Band minimum with Rashba spin–orbit coupling and a Zeeman term, in a rectangular lattice with plane group pg

A spin-½ particle in the infinite plane has H = p² + 0.8 p₁σy − 0.8 p₂σx + 0.1 σz + V, where p₁ and p₂ are the components of −i∇ along ∇x and across it (on the side of ∇y), and

V = 0.2 C₁ − 0.3 C₂ + 0.1 C₃
C₁ = cos x
C₂ = sin x cos y
C₃ = cos x sin 2y

The coordinates are the phases bᵢ·r of the cell's reciprocal basis, so ∇² = ∂x² + 0.75∂y², with energies in units of ħ²b₁²/2m. Reciprocal vectors G = (h, j) have integer entries, and |G|² = h² + 0.75j². Bound its least energy E₁ over all Bloch vectors. Γ is the point k = 0.

Bounds are rounded outwards (lower ones down, upper ones up), and squared distances are rounded up. Percentages come from the printed numbers.

Term by term V ≥ −(0.2×1 + 0.3×1 + 0.1×1) = −0.6, and subdividing the cell proves V ≥ v = −0.388. First bound E₀, the least energy of p² + V, whose eigenfunction is positive and so fully symmetric.

function | t = p² | mean square
f₁ = 1 | 0 | 1
f₂ = cos x | 1 | 1/2
f₃ = sin x cos y | 1.75 | 1/4
f₄ = sin 2y | 3 | 1/2
f₅ = cos 2x | 4 | 1/2
f₆ = cos x sin 2y | 4 | 1/4
f₇ = sin 2x cos y | 4.75 | 1/4
f₈ = cos 2x sin 2y | 7 | 1/4

C₁f₁ = f₂
C₂f₁ = f₃
C₃f₁ = f₆
Vf₁ = 0.2 f₂ − 0.3 f₃ + 0.1 f₆
C₁f₂ = (1/2) f₁ + (1/2) f₅
C₂f₂ = (1/2) f₇
C₃f₂ = (1/2) f₄ + (1/2) f₈
Vf₂ = 0.1 f₁ + 0.05 f₄ + 0.1 f₅ − 0.15 f₇ + 0.05 f₈

Orthogonal to f₁ and f₂, p² + V ≥ t + v ≥ 1.75 − 0.388 = 1.362. So E = −0.037 is a lower bound if the Schur complement of p² + V − E on f₁ and f₂ is nonnegative. Each other function lowers that by at most the product of its couplings over t + v − E, which leaves [[a, b], [b, c]], with
a = 0.037 − 0.0225/1.399 − 0.0025/3.649 ≥ 0.0202
c = 0.5185 − 0.00125/2.649 − 0.005/3.649 − 0.005625/4.399 − 0.000625/6.649 ≥ 0.5152
b = 0.1
As a > 0 and ac ≥ b², E₀ ≥ −0.037. From above, f₁ + u f₂ has energy (0.2 u + 0.5 u²)/(1 + 0.5 u²), and u = −0.2 gives E₀ ≤ −0.019. More functions give −0.0328 ≤ E₀ ≤ −0.0327.

Without V the least energy is min [p² − √(0.64 p² + 0.01)] = −0.175625, so E₁ ≥ −0.564. Multiplying the minimizing spinor plane wave by that eigenfunction gives E₁ ≤ E₀ − 0.175625 ≤ −0.208. Completing squares, H = (p₁ + 0.4σy)² + (p₂ − 0.4σx)² − 0.32 + 0.1σz + V. A gauge field, even a matrix one, can't bring the kinetic energy below that of the spinor's modulus, so this diamagnetic inequality gives E₁ ≥ E₀ − 0.32 − 0.1 ≥ −0.453. Or give a share s of p² to the spin terms and the rest to V, and add the two parts' least energies. These rows include the best of s = 0.1, 0.2, …, 0.9:

s | spin part ≥ | lattice part ≥ | E₁ ≥
0.5 | −0.328 | −0.063 | −0.391
0.7 | −0.240 | −0.094 | −0.334
0.9 | −0.192 | −0.176 | −0.368

V's symmetries, with the spin turned to match and time reversed for each reflection, leave 1/2 of the zone, a quadrilateral with corners X = (1/2, 0), X′ = (−1/2, 0), S = (1/2, 1/2) and S′ = (−1/2, 1/2). Keep 82 spinor waves, and use H ≥ p² − 0.8 |p| − 0.488 on the rest, with |p| ≥ |G| − max |k|, in a Schur complement at energy 0.5, to get a lower matrix. Cut the domain into cells, and let μ be the lower matrix's least eigenvalue at k, which is at most the lowest band there. For any point c, μ − |k − c|² is concave in k, so its least value at the corners bounds the whole cell. With rounded entries, eight triangles give E₁ ≥ −0.291:

corners | μ there | c | squared distance to c | least difference
(−1/4, 1/8), X′, S′ | −0.212, −0.223, −0.196 | (−0.45, 0.21) | 0.046, 0.036, 0.066 | −0.262
(0, 0), X′, (0, 1/4) | −0.158, −0.223, −0.205 | (−0.27, 0.12) | 0.084, 0.064, 0.086 | −0.291
(0, 1/4), (−1/4, 1/8), S′ | −0.205, −0.212, −0.196 | (−0.24, 0.37) | 0.069, 0.046, 0.081 | −0.277
(0, 1/4), (0, 1/2), S′ | −0.205, −0.221, −0.196 | (−0.22, 0.42) | 0.071, 0.054, 0.084 | −0.280
(0, 1/4), S, (0, 1/2) | −0.205, −0.196, −0.221 | (0.22, 0.42) | 0.071, 0.084, 0.054 | −0.280
(1/4, 1/8), S, (0, 1/4) | −0.212, −0.196, −0.205 | (0.24, 0.37) | 0.046, 0.081, 0.069 | −0.277
X, (0, 0), (0, 1/4) | −0.223, −0.158, −0.205 | (0.27, 0.12) | 0.064, 0.084, 0.086 | −0.291
X, S, (1/4, 1/8) | −0.223, −0.196, −0.212 | (0.45, 0.21) | 0.036, 0.066, 0.046 | −0.262

Ritz's value at about (0.402, 0.234), found by the bisection below, gives E₁ ≤ −0.227928. The slack is the distance to the best upper bound, as a share of E₀ − E₁ ≈ 0.195. Now bisect the worst cell repeatedly, each half keeping its parent's bound if that is better. Here the corner values and distances aren't rounded.

method | E₁ ≥ | slack | time
diamagnetic | −0.453 | 115% | –
sharing, s = 0.7 | −0.334 | 54% | –
two triangles | −0.507 | 143% | 12 ms
eight triangles | −0.289 | 31% | 66 ms
30 triangles | −0.242 | 7.2% | 0.3 s
120 triangles | −0.22873 | 0.41% | 1.1 s
500 triangles | −0.227931 | 0.0015% | 5.0 s

So −0.227931 ≤ E₁ ≤ −0.227928. At Γ the band is at least −0.158, so the minimum isn't there. The spin terms gain between 1.11 and 1.12 times what they do without V. At other couplings:

spin–orbit terms times | E₀ − E₁ | without V | a near-best k
0.5 | [0.103, 0.104] | 0.100 | (0, 0)
1 | [0.195, 0.196] | 0.176 | (0.40, 0.23)
1.5 | [0.427, 0.428] | 0.367 | (0.50, 0.42)